Moment hierarchy for the spin-1/2 Heisenberg model on a six-coordinated trigonal net, J = (0.5, 1)

Spins 1/2 sit on an infinite six-coordinated trigonal net. Its 3D cell has six sites (A1 to A6), and A3(−1,−1,0) is A3 shifted by (−1,−1,0) cells. Each cell's 18 bonds form two symmetry classes:
class 1, J₁ = 0.5: A1–A3, A1–A3(−1,−1,0), A1–A4, A1–A4(0,−1,1), A2–A5, A2–A5(0,−1,1), A2–A6(1,0,0), A2–A6(0,0,1), A3–A4(1,0,0), A3–A4(0,0,1), A5–A6, A5–A6(1,1,0) (making separate nets)
class 2, J₂ = 1: A1–A2, A1–A6, A2–A3(0,−1,0), A3–A5, A4–A5, A4–A6(0,1,0) (making hexagons)
H = Σ J Sᵢ·Sⱼ counts each bond once, with ħ = 1. Bound the ground-state energy per site, e.

Bounds and proved ranges are rounded outwards (lower ends down, upper ends up), and a tiny safety margin can shift even round values. Gaps and percentages come from the printed numbers.

Let c₁, c₂ be the means of ⟨S·S⟩ over each class. Then e = c₁ + c₂. Squares give a first bound. Their four-spin terms cancel by S×S = iS, and an unbonded pair is given its extreme S·S.
Let S be A1's spin, and L₁ the sum over A3, A3(−1,−1,0), A4, A4(0,−1,1) and L₂ the sum over A2, A6. For U = −2.66 S − 0.22 L₁ − 0.5 L₂ + iS×(0.44 L₁ + L₂) and V = 1.33 + S·(0.44 L₁ + L₂),
  0 ≤ U†·U + V² = 7.0756 + 4.2944 S·L₁ + 8.64 S·L₂ + 0.1936 L₁² + 0.88 L₁·L₂ + L₂².
On average S·L₁ = 4c₁, S·L₂ = 2c₂, L₁² ≤ 6, L₁·L₂ ≤ 2 and L₂² ≤ 2, so 17.1776 c₁ + 17.28 c₂ ≥ −11.9972.
Multiplying by 0.05787 gives e ≥ −0.69428 + R, with the remainder R = 0.00594 c₁ + 0.000007 c₂ (rounded away from zero). Since c₁ ≥ −3/4 and c₂ ≥ −3/4, R ≥ −0.00447. So e ≥ −0.6988.

Any state bounds e from above. These repeat a unit along the given cell vectors, perhaps with commuting or disjoint gates on top, so that interval arithmetic can evaluate them on the infinite lattice.
optimized unit | repeated by | e ≤
twelve unentangled spins | (1,1,0) (1,0,−1) (0,1,−1) | −0.5 + 10⁻⁶
twelve spins with 36 commuting gates exp(−iθSᶻSᶻ), one a bond, in local axes | (1,1,0) (1,0,−1) (0,1,−1) | −0.6054
one 12-site cluster | (1,1,0) (1,0,−1) (0,1,−1) | −0.5871
two 12-site clusters joined by six 4-site gates | (1,2,−1) (1,0,1) (1,0,−1) | −0.6000

The matrix ⟨P†Q⟩ over any list of operators is positive semidefinite in every state. A ground state averaged over symmetries keeps its energy, so entries can be equated under translations and 12 point operations, and many vanish or coincide by spin symmetries and time reversal. Optimizing over the remaining entries, or moments, is a semidefinite program, whose dual certificate is verified in interval arithmetic. The list is centred on A1, with 1 included, and reach is the sum of an operator's sites' distances from the centre, in bonds. For example, with A1, A3, A2 as sites 0 to 2, the matrix's real part, summed over components, includes
P \ Q | S₀ | S₁ | S₂ | iS₀×S₁ | iS₀×S₂
S₀ | 3/4 | c₁ | c₂ | −c₁ | −c₂
S₁ | c₁ | 3/4 | ⟨S₁·S₂⟩ | c₁ | 0
S₂ | c₂ | ⟨S₁·S₂⟩ | 3/4 | 0 | c₂
iS₀×S₁ | −c₁ | c₁ | 0 | 3/8 − (1/2)c₁ | (1/2)⟨S₁·S₂⟩
iS₀×S₂ | −c₂ | 0 | c₂ | (1/2)⟨S₁·S₂⟩ | 3/8 − (1/2)c₂

rung | operators added (how many) | moments | e ≥ | relative gap to −0.6054 | uncertified c₁, c₂ | seconds
1 | Sᵢ to reach 1 (7) | 10 | −1.5001 | 148% | −0.75, −0.75 | <0.1
2 | Sᵢ to reach 2 (28) | 60 | −1.5001 | 148% | −0.75, −0.75 | <0.1
3 | Sᵢ·Sⱼ on bonds to reach 1 (6) | 60 | −0.9539 | 58% | −0.47, −0.48 | <0.1
4 | Sᵢ×Sⱼ on bonds to reach 3 (36) | 362 | −0.6707 | 11% | −0.28, −0.39 | <0.1
5 | rank-2 SᵢSⱼ on bonds to reach 1 (6) | 362 | −0.6707 | 11% | −0.28, −0.39 | <0.1
6 | products of spins two steps apart to reach 2 (108) | 1363 | −0.6481 | 7.1% | −0.26, −0.39 | 1
7 | three-spin products to reach 2 (60) | 1363 | −0.6468 | 6.8% | −0.26, −0.38 | 1
8 | Sᵢ to reach 3 (79); Sᵢ·Sⱼ on bonds to reach 3 (36); rank-2 SᵢSⱼ on bonds to reach 3 (36); three-spin products to reach 3 (180) | 3675 | −0.6398 | 5.7% | −0.26, −0.38 | 14
Rank 2 is the symmetric traceless part of the tensor product, and pairs two steps apart get all three products. Three-spin products live on connected triples, as Sᵢ(Sⱼ·Sₖ) and Sᵢ·(Sⱼ×Sₖ). The levels of a three-arm star require c₁ + 2c₂ ≥ −1.25, but rungs 1, 2 and 3 have −2.25, −2.25 and −1.43. Rung 4 has −1.06.

Starting from rung 7's −0.6468, each group of operators is either dropped or extended by one shell, and the extensions' gains were used to choose rung 8:
operators | e ≥ if dropped | next reach (how many) | moments | e ≥ if extended
Sᵢ | −0.6596 | 3 (79) | 2185 | −0.6412
Sᵢ·Sⱼ on bonds | −0.6468 | 3 (36) | 1746 | −0.6466
Sᵢ×Sⱼ on bonds | −0.6596 | not run | – | –
rank-2 SᵢSⱼ on bonds | −0.6468 | 3 (36) | 1746 | −0.6468
products of spins two steps apart | −0.6609 | not run | – | –
three-spin products | −0.6481 | 3 (180) | 1746 | −0.6433
Dropping products of spins two steps apart costs most, 0.0141 or 34% of that rung's gap. Of the extensions that were run, that of Sᵢ gains most, 0.0056 or 14% of that rung's gap. Adding Sᵢ·Sⱼ on bonds gained 0.5462 at first, but none of that is lost by dropping them now.

Rung 8 raises the −0.6988 worked out above to −0.6398, with a separate certificate that isn't printed. So −0.6398 ≤ e ≤ −0.6054, which is 0.1054 to 0.1398 below the unentangled state's −0.5. Quantum Monte Carlo on 1296 sites at temperature 1/40 gives an uncertified −0.6207 ± 0.0001, 56% of the way from the lower bound to the upper. Minimizing and maximizing a mean under rung 7 and e ≤ −0.6054 bounds it too.
symmetry-averaged mean | rung 8, uncertified | best trial state | proved range
c₁ | −0.262 | −0.256 | −0.327 to −0.156
c₂ | −0.378 | −0.350 | −0.450 to −0.279
S·S on A1–A5 (2 steps) | 0.224 | not run | ≥ 0.114
S·S on A1–A2(−1,0,0) (2 steps) | 0.205 | not run | ≥ 0.076
S·S on A1–A5(0,−1,0) (3 steps) | −0.210 | not run | −0.388 to 0.030
S·S on A1–A5(−1,−1,1) (3 steps) | −0.190 | not run | −0.383 to 0.111
S·S on A1–A5(−1,0,1) (4 steps) | 0.208 | not run | not run

At other values of the spin S, rung 7 and a state with commuting gates, its repeating unit and angles chosen afresh for each row, give these bounds, beside the rung's uncertified means, all divided by S²:
S | e/S² ≥ | e/S² ≤ | relative gap | c₁ | c₂ | S·S on A1–A5
1 | −2.2709 | −2.1985 | 3.3% | −1.04 | −1.23 | 0.95
3/2 | −2.1753 | −2.1298 | 2.1% | −1.03 | −1.15 | 0.97
2 | −2.1294 | −2.0964 | 1.6% | −1.02 | −1.11 | 0.98
5/2 | −2.1026 | −2.0767 | 1.2% | −1.02 | −1.08 | 0.98
3 | −2.0849 | −2.0637 | 1.0% | −1.02 | −1.07 | 0.99